Temple and Schur bounds for Ni₄ as a butterfly

All 4 sites are Ni²⁺ (s = 1). H = Σ J Sᵢ·Sⱼ over 5 bonds (model values, cm⁻¹):
J = 14 on 2–3
J = 12 on 1–3, 1–4, 2–4
J = 9 on 1–2
Bound E(S), the lowest energy of total spin S, and find the ground state's spin.

Bounds are rounded outwards (lower ones down, upper ones up), and the squared elements w and the terms of Schur's sum are rounded up. Errors and differences come from the printed numbers.

With S(…) summing spins, H is H₀ = 9 S₁·S₂ + 12 S(1,2)·S(3,4) plus V = 2 S₂·S₃. If S(1,2) and S(3,4) have spins a and b, H₀ has Kambe's levels ε = −1.5 a(a+1) − 6 b(b+1) + 6 S(S+1) − 18. Also 2 S₂·S₃ ≥ −2×1×(1 + 1) = −4.

By Weyl, a sector's nth level is at least its nth ε − 4; ρ is this bound for n = 2. Its first Kambe state has ⟨H⟩ = η ≥ E, where each bond of V adds J × projection factors × the dot product of the groups it joins. V's squared elements w to other states follow from 6j symbols, and only nonzero ones are listed. Temple gives E ≥ η − Σw/(ρ − η) if η < ρ. The Schur complement gives E ≥ L if L < ρ and Σ w/(ε − 4 − L) ≤ η − L.

S = 0, 3 multiplets: (a, b) = (2, 2) at ε = −63, (1, 1) at −33, (0, 0) at −18.
  η = −63 + 2×(1/2)×(1/2)×(−6) = −66, and ρ = −37.
  To (1, 1) at −33: w = 2²×5/12 < 1.667
  Temple: E ≥ −66 − 1.667/29 ≥ −66.0575.
  Schur: L = −66.0574 works, as 1.667/29.0574 ≤ 0.05737 ≤ 0.0574.

S = 1, 6 multiplets: (a, b) = (2, 2) at ε = −51, (1, 2) at −45, (2, 1) at −27, (1, 1) at −21, …
  η = −51 + 2×(1/2)×(1/2)×(−5) = −53.5, and ρ = −49.
  To (1, 2) at −45: w = 2²×3/16 = 0.75
  To (2, 1) at −27: w = 2²×3/16 = 0.75
  To (1, 1) at −21: w = 2²×5/16 = 1.25
  Temple: E ≥ −53.5 − 2.75/4.5 ≥ −54.1112.
  Schur: L = −53.7349 works, as 0.75/4.7349 + 0.75/22.7349 + 1.25/28.7349 ≤ 0.1584 + 0.03299 + 0.04351 = 0.2349 ≤ 0.2349.

Diagonalization certifies −66.052180 ≤ E(0) ≤ −66.052179. Errors from that upper end, relative to η − E ≈ −66 + 66.052179 = 0.052179, with Schur and Ritz keeping the lowest Kambe states exactly:
  Weyl: ≥ −67 (1816%)
  Temple: ≥ −66.0575 (10%)
  1 state: ≥ −66.0574 (10%), ≤ −66 (100%)
  2 states: ≥ −66.052196 (0.033%), ≤ −66.05199 (0.36%)
Second-order perturbation theory, −66 − 1.667/30 ≈ −66.0556, is too low by 6.6% of η − E.

For other spins Weyl gives E(2) ≥ −31 from (2, 2), E(3) ≥ 5 from (2, 2), E(4) ≥ 53 from (2, 2). So S = 0 is lowest, by between −53.7349 + 66.052179 = 12.317279 and −53.5 + 66.05218 = 12.55218 cm⁻¹.